Critical couplings of two, three and many bosons with the attraction r·e^(−r) + e^(−2r)

In the 3D continuum (ħ = 1), N bosons have H = Σ pᵢ²/2 − gΣ v(rᵢⱼ), with v = r·e^(−r) + e^(−2r). Let g(N) be the infimum of the g at which H takes negative values. Bound g(3), and compare with g(2).

Final and intermediate bounds are rounded outwards (lower ones down, upper ones up), with the terms of ⟨v⟩ rounded down and the closing ranges of g inwards. Gaps come from the printed bounds.

1. Reduction to a pair. Since Σ pᵢ² ≥ Σ (pᵢ − pⱼ)²/N, H is at least 2/N of a sum of two-body Hamiltonians with coupling Ng/2. So g(N) ≥ 2g(2)/N. As v ≥ 0, by Birman and Schwinger 1/g(2) is the largest eigenvalue of the s-wave kernel K = √v(r)·min(r, r′)·√v(r′) on r > 0. No eigenvalue is negative, so the largest lies between tr K²/tr K and √(tr K²) ≤ tr K.

2. The trace. tr K = ∫rv dr = 2 + 1/4 = 9/4, so g(2) ≥ 0.4444 and g(3) ≥ 2·0.4444/3 = 1111/3750 ≥ 0.2962.

3. The trace of the square. tr K² = 2∫vI dr, where I = ∫₀ʳ s²v ds = 25/4 − (6 + 6r + 3r² + r³)e^(−r) − (1/4 + r/2 + r²/2)e^(−2r). Collecting equal exponents, tr K² = 2(25/4 − 7/4 − 331/108 − 7/64) = 2291/864. So 0.6141 ≤ 1/√(tr K²) ≤ g(2) ≤ tr K/tr K² ≤ 0.8486, and g(3) ≥ 2·0.6141/3 = 0.4094.

4. Three bosons. In exp(−(1/8)(r₁₂ + r₁₃ + r₂₃)), integrating out the third particle gives r₁₂ the density (r²/56 + r³/224 + r⁴/2688)e^(−r/2), so ⟨v⟩ ≥ 0.021164 + 0.014109 + 0.003919 + 0.002285 + 0.000685 + 0.000091 = 0.042253. By parts, the kinetic energy for each pair is (1/8)⟨1/r⟩ = 5/224, and ⟨H⟩ < 0 once g⟨v⟩ exceeds it. So g(3) ≤ (5/224)/0.042253 ≤ 0.5283.

5. Many bosons. With all in e^(−r/3), r₁₂ has the density (r²/54 + r³/81 + 2r⁴/729)e^(−2r/3), so ⟨v⟩ ≥ 0.0144 + 0.02304 + 0.01536 + 0.001953 + 0.001464 + 0.000488 = 0.056705. The relative kinetic energy is (1/18)(N − 1), against gN(N − 1)⟨v⟩/2. So N·g(N) ≤ (1/9)/0.056705 ≤ 1.960, while step 1 gives N·g(N) ≥ 1.2282.

Result: 0.4094 ≤ g(3) ≤ 0.5283. Relative to the lower bound on g(2), 0.6141, the gaps are 37.8% (trace) and 19.4% (trace of the square). For 0.5283 < g < 0.6141, three bind and two don't. For 0.392 < g < 0.4094, five have negative energy and three don't. Numerically g(2) ≈ 0.6257 (uncertified).

Second case. N bosons have H = Σ pᵢ²/2 − gΣ v(rᵢⱼ), with v = r·e^(−r) + 4e^(−2r).

1. Reduction to a pair. As in the last case.

2. The trace. tr K = ∫rv dr = 2 + 1 = 3, so g(2) ≥ 0.3333 and g(3) ≥ 2·0.3333/3 = 0.2222.

3. The trace of the square. tr K² = 2∫vI dr, where I = ∫₀ʳ s²v ds = 7 − (6 + 6r + 3r² + r³)e^(−r) − (1 + 2r + 2r²)e^(−2r). Collecting equal exponents, tr K² = 2(7 + 73/8 − 331/27 − 7/4) = 457/108. So 0.4861 ≤ 1/√(tr K²) ≤ g(2) ≤ tr K/tr K² ≤ 0.7090, and g(3) ≥ 2·0.4861/3 ≥ 0.3240.

4. Three bosons. In exp(−(1/6)(r₁₂ + r₁₃ + r₂₃)), integrating out the third particle gives r₁₂ the density (8r²/189 + 8r³/567 + 8r⁴/5103)e^(−2r/3), so ⟨v⟩ ≥ 0.032914 + 0.026331 + 0.008777 + 0.017857 + 0.006696 + 0.001116 = 0.093691. By parts, the kinetic energy for each pair is (1/6)⟨1/r⟩ = 5/126, and ⟨H⟩ < 0 once g⟨v⟩ exceeds it. So g(3) ≤ (5/126)/0.093691 ≤ 0.4236.

5. Many bosons. With all in e^(−0.4r), r₁₂ has the density (0.032r² + 0.0256r³ + 64r⁴/9375)e^(−0.8r), so ⟨v⟩ ≥ 0.01828 + 0.03251 + 0.02408 + 0.01166 + 0.00999 + 0.00380 = 0.10032. The relative kinetic energy is 0.08(N − 1), against gN(N − 1)⟨v⟩/2. So N·g(N) ≤ 0.16/0.10032 ≤ 1.595, while step 1 gives N·g(N) ≥ 0.9722.

Result: 0.3240 ≤ g(3) ≤ 0.4236. Relative to the lower bound on g(2), 0.4861, the gaps are 41.4% (trace) and 20.5% (trace of the square). For 0.4236 < g < 0.4861, three bind and two don't. For 0.319 < g < 0.3240, five have negative energy and three don't. Numerically g(2) ≈ 0.4997 (uncertified).

Third case. N bosons have H = Σ pᵢ²/2 − gΣ v(rᵢⱼ), with v = r·e^(−r) + 12e^(−2r).

1. Reduction to a pair. As in the last case.

2. The trace. tr K = ∫rv dr = 2 + 3 = 5, so g(2) ≥ 0.2 and g(3) ≥ 2·0.2/3 = 2/15 ≥ 0.1333.

3. The trace of the square. tr K² = 2∫vI dr, where I = ∫₀ʳ s²v ds = 9 − (6 + 6r + 3r² + r³)e^(−r) − (3 + 6r + 6r²)e^(−2r). Collecting equal exponents, tr K² = 2(9 + 393/8 − 331/9 − 63/4) = 403/36. So 0.2988 ≤ 1/√(tr K²) ≤ g(2) ≤ tr K/tr K² ≤ 0.4467, and g(3) ≥ 2·0.2988/3 = 0.1992.

4. Three bosons. In exp(−(1/4)(r₁₂ + r₁₃ + r₂₃)), integrating out the third particle gives r₁₂ the density (r²/7 + r³/14 + r⁴/84)e^(−r), so ⟨v⟩ ≥ 0.05357 + 0.05357 + 0.02232 + 0.12698 + 0.06349 + 0.01410 = 0.33403. By parts, the kinetic energy for each pair is (1/4)⟨1/r⟩ = 5/56, and ⟨H⟩ < 0 once g⟨v⟩ exceeds it. So g(3) ≤ (5/56)/0.33403 ≤ 0.2673.

5. Many bosons. With all in e^(−0.6r), r₁₂ has the density (0.108r² + 0.1296r³ + 0.05184r⁴)e^(−1.2r), so ⟨v⟩ ≥ 0.02766 + 0.06035 + 0.05486 + 0.07910 + 0.08898 + 0.04449 = 0.35544. The relative kinetic energy is 0.18(N − 1), against gN(N − 1)⟨v⟩/2. So N·g(N) ≤ 0.36/0.35544 ≤ 1.013, while step 1 gives N·g(N) ≥ 0.5976.

Result: 0.1992 ≤ g(3) ≤ 0.2673. Relative to the lower bound on g(2), 0.2988, the gaps are 44.8% (trace) and 22.8% (trace of the square). For 0.2673 < g < 0.2988, three bind and two don't. For 0.1689 < g < 0.1992, six have negative energy and three don't. Numerically g(2) ≈ 0.3085 (uncertified).